Charge transfer with three strictly correlated electrons on 5 sites of a triangular lattice

A finite lattice model has three electrons, at most one per site. Along two unit vectors at 60°, the sites are A (0,0), B (0,1), C (1,1), D (2,1), E (0,2):

  A
   B C D
    E

The softened Coulomb pair energy 120/√(r² + 1) is rounded to w = 85, 60, 54, 42 at squared distances r² = 1, 3, 4, 7. For 0 ≤ x ≤ 0.5 the mean occupations are ρ = A 0.8 − x, B 0.4, C 0.5 + x, D 1 − x, E 0.3 + x. A plan is a mixture of configurations (lists of occupied sites) with these means, and V(x) is the least mean repulsion of any plan.

The pair energies are
   B  C  D  E
A 85 60 42 54
B    85 54 85
C       85 85
D          60

Lower bounds. For a potential u on the sites, let c be the least of repulsion minus summed u over the 10 configurations. Averaging over a plan gives V(x) ≥ c + Σ u_i ρ_i(x), a line of slope u_C + u_E − u_A − u_D. Each u below is optimal at the stated x, and a configuration that attains c is in brackets.
1. At x = 0, u = (0, 37, 43, 0, 12) has c = 181 − 37 = 144 (ABD) and Σuρ = 39.9 + 55x, so V ≥ 183.9 + 55x.
2. At x = 0.5, u = (0, 56, 87, 31, 62) has c = 199 − 149 = 50 (ACE) and Σuρ = 115.5 + 118x, so V ≥ 165.5 + 118x.
3. Lines 1 and 2 cross at x ≈ 0.29, where u = (0, 37, 74, 31, 43) has c = 187 − 105 = 82 (ACD) and Σuρ = 95.7 + 86x, so V ≥ 177.7 + 86x.
4. Lines 2 and 3 cross at x ≈ 0.38, where u = (0, 43, 74, 31, 49) has c = 199 − 123 = 76 (ACE) and Σuρ = 99.9 + 92x, so V ≥ 175.9 + 92x.

Upper bounds. At both ends, and wherever the highest line changes, a plan attains it:
x = 0: 0.3 ACD + 0.3 ADE + 0.2 ABD + 0.2 BCD costs 0.3·187 + 0.3·156 + 0.2·181 + 0.2·224 = 183.9.
Lines 1 and 3, x = 6.2/31 = 0.2: 0.4 BCD + 0.3 ADE + 0.2 ACE + 0.1 ACD costs 0.4·224 + 0.3·156 + 0.2·199 + 0.1·187 = 194.9.
Lines 3 and 4, x = 1.8/6 = 0.3: 0.4 BCD + 0.3 ACE + 0.2 ADE + 0.1 CDE costs 0.4·224 + 0.3·199 + 0.2·156 + 0.1·230 = 203.5.
Lines 4 and 2, x = 10.4/26 = 0.4: 0.4 ACE + 0.3 BCD + 0.2 CDE + 0.1 BDE costs 0.4·199 + 0.3·224 + 0.2·230 + 0.1·199 = 212.7.
x = 0.5: 0.3 ACE + 0.3 CDE + 0.2 BCD + 0.2 BCE costs 0.3·199 + 0.3·230 + 0.2·224 + 0.2·255 = 224.5.
Mixing neighbouring plans attains it in between, so V is exact throughout. Its greatest sag below its end-to-end chord is 5.24, and relative to that the largest gap was 54% with 2 lines and 9.3% with 3.

At a kink two potentials are optimal, so their difference stops a combination of counts n from fluctuating:
x | slope | in every optimal plan
0.2 | 55 → 86 | n(AB) = 1
0.3 | 86 → 92 | n(BE) = 1
0.4 | 92 → 118 | n(AD) = 1
For any bias b between 55 and 86, V(x) − bx is least at x = 0.2.